A parabolic quantum dot with Dresselhaus coupling and an exchange field

An electron in the continuum plane has H = ½π² + ½r² + 1.25(σ_xπ_x − σ_yπ_y) + ½σ_z, with π = p, Pauli matrices σ and ħ = m = e = 1. Enclose E, the second level with J = L_z − σ_z/2 = −3/2.

Bounds, including intermediate ones, are rounded outwards (lower ones down, upper ones up). Relative gaps come from the printed numbers.

With n₊ and n₋ circular quanta, L_z = n₊ − n₋ and the energy is 1 + n₊ + n₋ + ½σ_z. The coupling raises n₊ while turning ↓ to ↑, with the squared element 1.5625(n₊ + 1), and raises n₋ while turning ↑ to ↓, with 1.5625(n₋ + 1). The sector is a chain with energies aᵢ and bonds bᵢ from i to i + 1:
i | n₊, n₋, spin | aᵢ | bᵢ²
0 | 0, 1, ↑ | 2.5 | 3.125
1 | 0, 2, ↓ | 2.5 | 1.5625
2 | 1, 2, ↑ | 4.5 | 4.6875
3 | 1, 3, ↓ | 4.5 | 3.125
4 | 2, 3, ↑ | 6.5 | 6.25
5 | 2, 4, ↓ | 6.5 | 4.6875
6 | 3, 4, ↑ | 8.5 | 7.8125
7 | 3, 5, ↓ | 8.5 | 6.25
8 | 4, 5, ↑ | 10.5 | 9.375
9 | 4, 6, ↓ | 10.5 | 7.8125
10 | 5, 6, ↑ | 12.5 | 10.9375
11 | 5, 7, ↓ | 12.5 | 9.375
12 | 6, 7, ↑ | 14.5 | 12.5
13 | 6, 8, ↓ | 14.5 | 10.9375

Cutting the chain gives upper bounds. For lower bounds, Cauchy–Schwarz trades each bond b of the tail for shifts −w and −b²/w of its two sites. If the tail then stays above ε, there are at most as many levels below ε as negative pivots dᵢ = aᵢ − ε − bᵢ²/dᵢ₊₁.

Keep 6 sites, with w alternating between 0.9 and 1.4 from b₅ on. Site 6 becomes 8.5 − 1.4 − 4.6875/0.9 ≥ 1.891, and site 7 becomes 8.5 − 0.9 − 7.8125/1.4 ≥ 2.019. Every two sites these rise by 0.26 and 0.88. At ε = 1.872:
  d₅ = 4.628 − 0.9 ≈ 3.728
  d₄ = 4.628 − 6.25/3.728 ≈ 2.951498
  d₃ = 2.628 − 3.125/2.951498 ≈ 1.569216
  d₂ = 2.628 − 4.6875/1.569216 ≈ −0.35916
  d₁ = 0.628 + 1.5625/0.35916 ≈ 4.9784
  d₀ = 0.628 − 3.125/4.9784 ≈ 0.00029
With one negative pivot, E ≥ 1.872. The plain cut at ε = 1.918 has
  d₅ = 4.582
  d₄ = 4.582 − 6.25/4.582 ≈ 3.21797
  d₃ = 2.582 − 3.125/3.21797 ≈ 1.61089
  d₂ = 2.582 − 4.6875/1.61089 ≈ −0.327882
  d₁ = 0.582 + 1.5625/0.327882 ≈ 5.3474
  d₀ = 0.582 − 3.125/5.3474 ≈ −0.0024
With two negative pivots, E ≤ 1.918.

Keep 12 sites, with w alternating between 0.82 and 1.1 from b₁₁ on. Site 12 becomes 14.5 − 1.1 − 9.375/0.82 ≥ 1.96707317, and site 13 becomes 14.5 − 0.82 − 12.5/1.1 ≥ 2.31636363. Every two sites these rise by 0.095 and 0.58. At ε = 1.87281288:
  d₁₁ = 10.62718712 − 0.82 ≈ 9.80718712
  d₁₀ = 10.62718712 − 10.9375/9.80718712 ≈ 9.5119335956
  d₉ = 8.62718712 − 7.8125/9.5119335956 ≈ 7.80585043577
  d₈ = 8.62718712 − 9.375/7.80585043577 ≈ 7.42616487686
  d₇ = 6.62718712 − 6.25/7.42616487686 ≈ 5.785568316265
  d₆ = 6.62718712 − 7.8125/5.785568316265 ≈ 5.2768444098402
  d₅ = 4.62718712 − 4.6875/5.2768444098402 ≈ 3.7388721279455
  d₄ = 4.62718712 − 6.25/3.7388721279455 ≈ 2.9555600126471
  d₃ = 2.62718712 − 3.125/2.9555600126471 ≈ 1.569857887426
  d₂ = 2.62718712 − 4.6875/1.569857887426 ≈ −0.35875194974
  d₁ = 0.62718712 + 1.5625/0.35875194974 ≈ 4.982564146
  d₀ = 0.62718712 − 3.125/4.982564146 ≈ 0.000000011
With one negative pivot, E ≥ 1.87281288. The plain cut at ε = 1.87281321 has
  d₁₁ = 10.62718679
  d₁₀ = 10.62718679 − 10.9375/10.6272 ≈ 9.59799
  d₉ = 8.62718679 − 7.8125/9.59799 ≈ 7.813214
  d₈ = 8.62718679 − 9.375/7.813214 ≈ 7.42729645
  d₇ = 6.62718679 − 6.25/7.42729645 ≈ 5.78569621
  d₆ = 6.62718679 − 7.8125/5.78569621 ≈ 5.2768739294
  d₅ = 4.62718679 − 4.6875/5.2768739294 ≈ 3.7388767673
  d₄ = 4.62718679 − 6.25/3.7388767673 ≈ 2.95556175687
  d₃ = 2.62718679 − 3.125/2.95556175687 ≈ 1.569858181408
  d₂ = 2.62718679 − 4.6875/1.569858181408 ≈ −0.35875172057
  d₁ = 0.62718679 + 1.5625/0.35875172057 ≈ 4.9825665984
  d₀ = 0.62718679 − 3.125/4.9825665984 ≈ −0.0000000099
With two negative pivots, E ≤ 1.87281321.

In exact arithmetic, with gaps relative to the oscillator energy 1:
sites | first w | lower | upper | relative gap | seconds
2 | 1.3 | 1.0 | 4.3 | 3.3 | 0.04
3 | 2.8 | 1.4 | 3.7 | 2.3 | 0.04
4 | 1.1 | 1.85 | 2.37 | 0.52 | 0.04
5 | 1.7 | 1.86 | 2.06 | 0.20 | 0.04
6 | 0.9 | 1.872 | 1.918 | 0.046 | 0.04
8 | 0.87 | 1.8727 | 1.8747 | 0.0020 | 0.04
10 | 0.83 | 1.872812 | 1.872846 | 3.4e-5 | 0.05
12 | 0.82 | 1.87281288 | 1.87281321 | 3.3e-7 | 0.05
15 | 1.1 | 1.87281288582 | 1.87281288599 | 1.7e-10 | 0.04

The eigenstate's weights on sites 0 to 11 are about 0.1396, 0.0176, 0.2133, 0.4057, 0.1451, 0.0649, 0.0109, 0.0025, 2.9e-4, 4.4e-5, 3.8e-6 and 4.4e-7 (uncertified). They give ⟨σ_z⟩ ≈ 0.018.

The lowest level at six values of J:
J | without the coupling | lower | upper
3/2 | 1.5 | 0.26283 | 0.26284
1/2 | 0.5 | −0.28126 | −0.28124
−1/2 | 1.5 | −0.09673 | −0.09672
−3/2 | 2.5 | 0.42150 | 0.42151
−5/2 | 3.5 | 1.04175 | 1.04176
−7/2 | 4.5 | 1.71783 | 1.71784
Of these, J = 1/2 is the lowest.